Entropy of fully packed loops (the F model) on the square lattice

Each edge of the infinite square lattice is empty (0) or carries a bond (1). A vertex has Boltzmann weight 1 with two bonds in line or two bonds at a right angle; and is otherwise forbidden. Bound κ = lim Z^(1/N), where Z sums these weights on a rectangle of N vertices, with the outgoing edges free. The entropy per vertex is ln κ.

Bounds are rounded outwards (lower ones down, upper ones up). Gaps and percentages come from the printed numbers.

Let λₙ and μₙ be the growth factors of Z per row on an open strip and on a cylinder, with rows of n vertices. Building Z column by column instead uses a matrix S that is symmetric, because the weights are mirror symmetric. Rayleigh's principle for S, with half of a strip as trial vector, gives κ^(n−m) ≥ λₙ/λₘ for even m < n, and tr Sⁿ gives κⁿ ≤ μₙ for even n (Calkin–Wilf).

Each growth factor is the top eigenvalue of a transfer matrix T, in which a row stands for the n edges that lead to the next. Rows equivalent under spatial symmetry or exchanging 0 with 1 form one class. Entry (i, j) sums the weights of all rows of class j that can follow one of class i. Rows that are forbidden, or that nothing can follow, are left out.

With no vertices a row is one free edge, so λ₀ = 2.
Strip of 1, on 0 alone: λ₁ = 3.
Strip of 2, on 00, 01: T = [3 2; 2 2], so λ₂ = (5 + √17)/2 ≈ 4.5616.
Cylinder of 2, joined both ways round, on 00, 01: T = [3 0; 0 2], so μ₂ = 3.
Strip of 3, on 000, 001, 010: T = [3 4 1; 2 4 1; 1 2 2] has the characteristic factor x³ − 9x² + 15x − 6, so λ₃ ≈ 6.9720.
Cylinder of 3, on 000, 001: T = [1 3; 1 2], so μ₃ = (3 + √13)/2 ≈ 3.3028.
Strip of 4, on 0000, 0001, 0010, 0011, 0101, 0110: T = [3 4 2 2 0 2; 2 3 2 2 1 1; 1 2 3 1 1 1; 2 4 2 2 0 2; 0 2 2 0 2 0; 2 2 2 2 0 2] maps (25, 20, 15, 23, 8, 19) to (269, 213, 160, 244, 86, 204), so 244/23 ≤ λ₄ ≤ 269/25. Numerically, λ₄ ≈ 10.683.
Cylinder of 4, on 0000, 0001, 0011, 0101: T = [3 0 4 0; 0 5 0 0; 2 0 4 0; 0 0 0 2] has the characteristic factor x² − 7x + 4, so μ₄ = (7 + √33)/2 ≈ 6.3723.
Strip of 5, on 00000, 00001, 00010, 00011, 00100, 00101, 00110, 01001, 01010, 01110: T = [3 4 2 4 1 0 4 2 0 1; 2 4 1 3 1 1 3 2 0 1; 1 1 3 2 1 2 1 1 1 1; 2 3 2 4 1 1 3 2 0 1; 1 2 2 2 2 2 2 2 0 1; 0 1 2 1 1 3 0 1 1 1; 2 3 1 3 1 0 4 2 0 1; 1 2 1 2 1 1 2 3 0 0; 0 0 2 0 0 2 0 0 2 1; 1 2 2 2 1 2 2 0 1 2] maps (42, 35, 22, 36, 28, 15, 34, 24, 7, 25) to (691, 572, 363, 595, 455, 244, 556, 389, 113, 411), so 113/7 ≤ λ₅ ≤ 595/36. Numerically, λ₅ ≈ 16.392.
Cylinder of 6, on 000000, 000001, 000011, 000101, 000111, 001001, 001011, 010101: T = [3 0 12 0 0 3 0 0; 0 6 0 0 3 0 4 0; 2 0 10 0 0 3 0 0; 0 0 0 7 0 0 0 0; 0 6 0 0 4 0 4 0; 1 0 6 0 0 4 0 0; 0 4 0 0 2 0 4 0; 0 0 0 0 0 0 0 2] has the characteristic factor x³ − 17x² + 37x − 12, so μ₆ ≈ 14.506.

Each eigenvalue lies between a Rayleigh quotient and the largest ratio (Tv)ᵢ/vᵢ of a positive vector (Collatz–Wielandt), and what follows uses those enclosures unrounded, or the exact values. The table skips some odd n, takes the best m, and gives the least gap so far in ln κ over the entropy, Δ ≈ 0.432 per vertex.
n | m | κ ≥ | κ ≤ | gap/Δ | time
1 | 0 | 1.5000 | – | – | <0.01 s
2 | 0 | 1.5102 | 1.7321 | 32% | <0.01 s
3 | 2 | 1.5284 | – | 29% | <0.01 s
4 | 2 | 1.5303 | 1.5889 | 8.7% | <0.01 s
5 | 4 | 1.5344 | – | 8.1% | <0.01 s
6 | 4 | 1.5350 | 1.5617 | 4.0% | <0.01 s
8 | 6 | 1.5369 | 1.5521 | 2.3% | <0.01 s
10 | 8 | 1.5378 | 1.5477 | 1.5% | <0.01 s
12 | 10 | 1.5383 | 1.5452 | 1.0% | 0.02 s
14 | 12 | 1.5386 | 1.5438 | 0.78% | 0.1 s
16 | 14 | 1.5388 | 1.5428 | 0.60% | 0.7 s

Parity matters here: μ₃^(1/3) = 1.489 is below κ.

Altogether 0.4310 ≤ ln κ ≤ 0.4336. Averaging each vertex weight independently, like Pauling, gives κ ≈ 4 × 6/16 = 1.5000, whose logarithm lies 5.9% of Δ below the lower bound.